Casimir inequalities for a spin-½ Heisenberg strip with five sites and one heptagon per cell

Each cell n ∈ ℤ has spins aₙ, bₙ, cₙ, dₙ and fₙ of length ½ (ħ = 1), and

H = Σₙ [aₙ·bₙ + fₙ·cₙ₊₁ + aₙ·cₙ + bₙ·dₙ + dₙ·fₙ + cₙ·aₙ₊₁].

Bound the ground-state energy per cell, e, in exact rationals by adding angular momenta.

Bounds and percentage ranges are rounded outwards (lower ends down, upper ends up), but a fraction's decimal after ≈ is rounded to the nearest. The gap and percentages come from the printed bounds.

Averaged over n, let x = ⟨aₙ·bₙ + fₙ·cₙ₊₁⟩/2, y = ⟨aₙ·cₙ⟩, z = ⟨bₙ·dₙ + dₙ·fₙ⟩/2 and u = ⟨cₙ·aₙ₊₁⟩, so that e = 2x + y + 2z + u. A block here is two groups of spins, with one coupling inside each and one between them. The pairs in a group of total length A add up to [A(A + 1) − Σs(s + 1)]/2, and groups of lengths A ≥ B have a scalar product in [−B(A + 1), AB]. A block's lowest level, averaged over its images under the lattice's symmetries, is a linear inequality on the means, and a linear program combines these.

Single bonds give x ≥ −3/4, y ≥ −3/4, z ≥ −3/4 and u ≥ −3/4, so e ≥ −3/2 − 3/4 − 3/2 − 3/4 = −9/2 = −4.5.

Blocks of three spins:
- a₁·(b₁ + c₁) ≥ −½×(1 + 1), so x + y ≥ −1 (the last optimum had −3/2).
- a₂·(c₁ + b₂) ≥ −½×(1 + 1), so x + u ≥ −1 (was −3/2).
- d₁·(b₁ + f₁) ≥ −½×(1 + 1), so z ≥ −1/2 (was −3/4).
Then e = (x + y) + (x + u) + 2z ≥ −1 − 1 − 1 = −3. An optimal point is x = −1/2, y = −1/2, z = −1/2, u = −1/2.

Blocks of up to four spins:
- a₂·(c₁ + b₂ + c₂) ≥ −½×(3/2 + 1), so x + y + u ≥ −5/4 (was −3/2).
- b₁·(a₁ + d₁) ≥ −½×(1 + 1), so x + z ≥ −1.
Then e = (x + y + u) + (x + z) + z ≥ −5/4 − 1 − 1/2 = −11/4 = −2.75. An optimal point is x = −1/2, y = −1/4, z = −1/2, u = −1/2. Such blocks of five or six gain nothing in x, y, z and u alone.

All two-group blocks of up to six among seven consecutive spins (ordered a₁, b₁, c₁, d₁, f₁, a₂, …), with 19 unknowns, give e ≥ −117/44 ≈ −2.6591 from 11 inequalities, a separate certificate that is not printed.

From above, take products of blocks in which two groups at full length are coupled to their least total spin. The projection theorem gives the moments, and a bond between blocks has their product. Periods of 1 and 2 cells were searched.
- Single spins, repeated every cell: point a₁, d₁, f₁ up and b₁, c₁ down. Then x = −1/4, y = −1/4, z = (1/4 − 1/4)/2 = 0 and u = −1/4, so e ≤ −1.
- Pairs, repeated every two cells: couple a₁ with c₁ to a singlet, so that ⟨a₁·c₁⟩ = −3/4; likewise b₁ with d₁; likewise f₁ with c₂; likewise a₂ with b₂; likewise d₂ with f₂. Then x = (2×0 − 2×3/4)/4 = −3/8, y = (−3/4 + 0)/2 = −3/8, z = (2×0 − 2×3/4)/4 = −3/8 and u = 0, so e ≤ −15/8 = −1.875.
- Up to five spins: nothing lower was found.

Numerically, locally translation-invariant density matrices on 11 spins certify e ≥ −2.400 (1 s for the best cluster tried), and a matrix-product state of bond dimension 32 certifies e ≤ −2.301 (1 s). The gap between the rational bounds −117/44 (from all two-group blocks) and −15/8 is 0.784, about 34% of |e| ≈ 2.301. By the numerical bounds, the rational lower bound's own error is 33 to 46% of that gap.

The matrix-product state has x = −0.4250, y = −0.2128, z = −0.4386 and u = −0.3619 (uncertified). Its excess over −11/4 is the sum of each inequality's slack times its multiplier:

inequality | slack | multiplier | product
x + y + u ≥ −5/4 | 0.2503 | 1 | 0.2503
x + z ≥ −1 | 0.1364 | 1 | 0.1364
z ≥ −1/2 | 0.0614 | 1 | 0.0614

These products, from the rounded means, add up to 0.4481.

With coupling J on the u bonds, e = 2x + y + 2z + Ju. Leaving out the uncoupled pairs, the inequalities above give:

J | optimal x, y, z, u | e ≥
0 to 1 | −1/2, −1/2, −1/2, −1/4 | −5/2 − (1/4)J
1 to 2 | −1/2, −1/4, −1/2, −1/2 | −9/4 − (1/2)J
2 to 4 | −1/4, −1/4, −1/2, −3/4 | −7/4 − (3/4)J